The dipole moment μ_y of HSeP from density matrices under an energy cap

HSeP lies in the yz plane, with z pointing from Se to P and H on the +y side. It has Se–H = 1.52 Å, Se–P = 2.11 Å and ∠HSeP = 107°. Ĥ is the Coulomb Hamiltonian of 10 electrons (40 more are frozen) in 8 orbitals: 16a′² 17a′² 18a′² 6a″² 19a′² of Hartree–Fock (RHF) in cc-pVDZ, and the 3 virtual combinations closest to the STO-3G space. Its rounded integrals define a finite-basis problem, not the continuum one. Energies are in mEh, with totals counted from E(RHF) = −2741.078 Eh. The Fock levels are 16a′ −716 (60% on P), 17a′ −525 (53% on Se), 18a′ −427 (54% on Se), 6a″ −400 (85% on Se), 19a′ −303 (88% on P), 7a″ 82 (85% on P), 20a′ 290 (56% on P) and 21a′ 302 (49% on Se). Percentages are uncertified weights of orbitals on atoms and, below, of vectors in excitations i → a of the RHF determinant (only the largest are listed).

ψ is the lowest of 616 ¹A′ states (in Cs), and A is the dipole moment μ_y, Σqy over all charges q, about the centre of nuclear charge (in D). Operators are projected on these states. Enclose ⟨A⟩ in ψ by semidefinite programs over the 616 elements of the one- and two-electron density matrices, given the electron number N, the spin S and an upper bound U on the energy. Bounds are rounded outwards. Widths are taken from the printed bounds; other table entries, intermediate steps and diagnostics use unrounded values.

The one-electron matrix of A has the rounded eigenvalues −6.8, −2.8, −0.22, 0.07, 0.14, 0.16, 1.09, 3.14, and the frozen electrons add 4.27. Filling the unrounded ones from either end with 5 pairs gives A₋ = −15 ≤ A ≤ A₊ = 13.5. Shell by shell, RHF gives 4.269 (frozen electrons) − 2×0.763 (16a′) − 2×1.480 (17a′) + 2×0.601 (18a′) + 2×0.068 (6a″) − 2×0.211 (19a′) ≈ 0.70. Every state has ⟨O†O⟩ ≥ 0 for O ~ aa (D), a†a† (Q) and a†a (G), and ⟨O†O + OO†⟩ ≥ 0 for aaa (T1). For O ~ a†a that keep its spin and spatial symmetry, the eigenstate ψ also obeys 16 Brillouin equations ⟨[Ĥ, O]⟩ = 0 (B) and, being the lowest, stability, ⟨[O†, [Ĥ, O]]⟩ ≥ 0 (St). So ⟨A⟩ lies between the extremes of A over all density matrices that pass these tests and have ⟨Ĥ⟩ ≤ U; no gap is needed. With U = −53.12, from full CI, verified dual solutions give these intervals, whose widths are in units of 0.201, the distance from RHF's 0.700 to the uncertified true 0.499:
conditions | largest block | seconds | energy ≥ | ⟨A⟩ | width
D and occupations ≤ 2 | 24 | 0.86 | −3504 | [−15.0, 13.5] | 140
DQ | 24 | 1.5 | −427 | [−9.4, 6.1] | 77
DQG | 40 | 3.3 | −61.5 | [−0.7, 1.6] | 11
DQG + B | 40 | 2.7 | −61.5 | [0.15, 0.75] | 3.0
DQG + T1 | 94 | 13 | −57.8 | [−0.4, 1.3] | 8.5
DQG + T1 + B | 94 | 11 | −57.8 | [0.25, 0.68] | 2.1

B removes 74% of the DQG width. It cannot raise the energy bound, since the relaxed set is closed under orbital rotations. T1 takes the distance from that bound to U from 8.38 to 4.68, for which a square-root law predicts a width of 2.3×√(4.68/8.38) ≈ 1.7; it is 1.7. Keeping occupations between 0 and 2, DQG + B gives [0.11, 0.79] without D, [−0.5, 1.0] without Q and [−6.1, 3.4] without G.

On states of this N and S, with the squares O†O sorted by O's spin, the DQG certificates read, with rounded multipliers, A + 0.7 ⪰ 0.0677(U − Ĥ) + squares, whose mean in ψ includes 56% from singlet G, 19% from singlet Q and 14% from triplet G; and 1.6 − A ⪰ 0.0640(U − Ĥ) + squares, whose mean in ψ includes 58% from singlet G, 19% from triplet G and 12% from singlet Q. DQG's extreme one-electron density matrices (uncertified) differ most in:
element | of A | at the minimum | in ψ | at the maximum
17a′–21a′ | 3.06 | −0.095 | 0.013 | 0.128
19a′–21a′ | 1.34 | −0.161 | −0.066 | 0.005
17a′–20a′ | 1.12 | −0.059 | −0.018 | 0.030
19a′ | −0.21 | 1.945 | 1.976 | 1.967
The minimum has |⟨[Ĥ, O]⟩| = 180 for the rotation of 17a′ into 21a′, and a violated doublet T1 condition, led by a(19a′) a(19a′) a(21a′). The maximum has |⟨[Ĥ, O]⟩| = 180 for the rotation of 17a′ into 21a′, and a violated doublet T1 condition, led by a(19a′) a(19a′) a(21a′).

Looser caps give these intervals, beside the extremes over genuine states under the same cap:
cap U | all ¹A′ states (uncertified) | DQG | DQG + B | DQG + B + St
none | – | [−15.0, 13.5] | [−11.1, 8.4] | [−7.5, 4.9]
0 (RHF) | [−2.4, 3.2] | [−2.7, 3.4] | [−0.6, 1.3] | [−0.6, 1.3]
−49.8 (CISD) | [−0.2, 1.2] | [−0.9, 1.8] | [0.08, 0.80] | [0.08, 0.80]
−53.12 (full CI) | [0.480, 0.518] | [−0.7, 1.6] | [0.15, 0.75] | [0.15, 0.75]

Under the RHF and CISD caps, DQG + B gives a narrower interval than perfect knowledge of which density matrices belong to states would. With no cap, B and St leave 44% of DQG's interval, and B alone 68%. The RHF value, 0.69999, is first excluded by DQG + T1 + B, and that proves that correlation in this space lowers ⟨A⟩ by 0.01 to 0.45 D. ⟨A⟩ is positive, as DQG + B is the first to prove.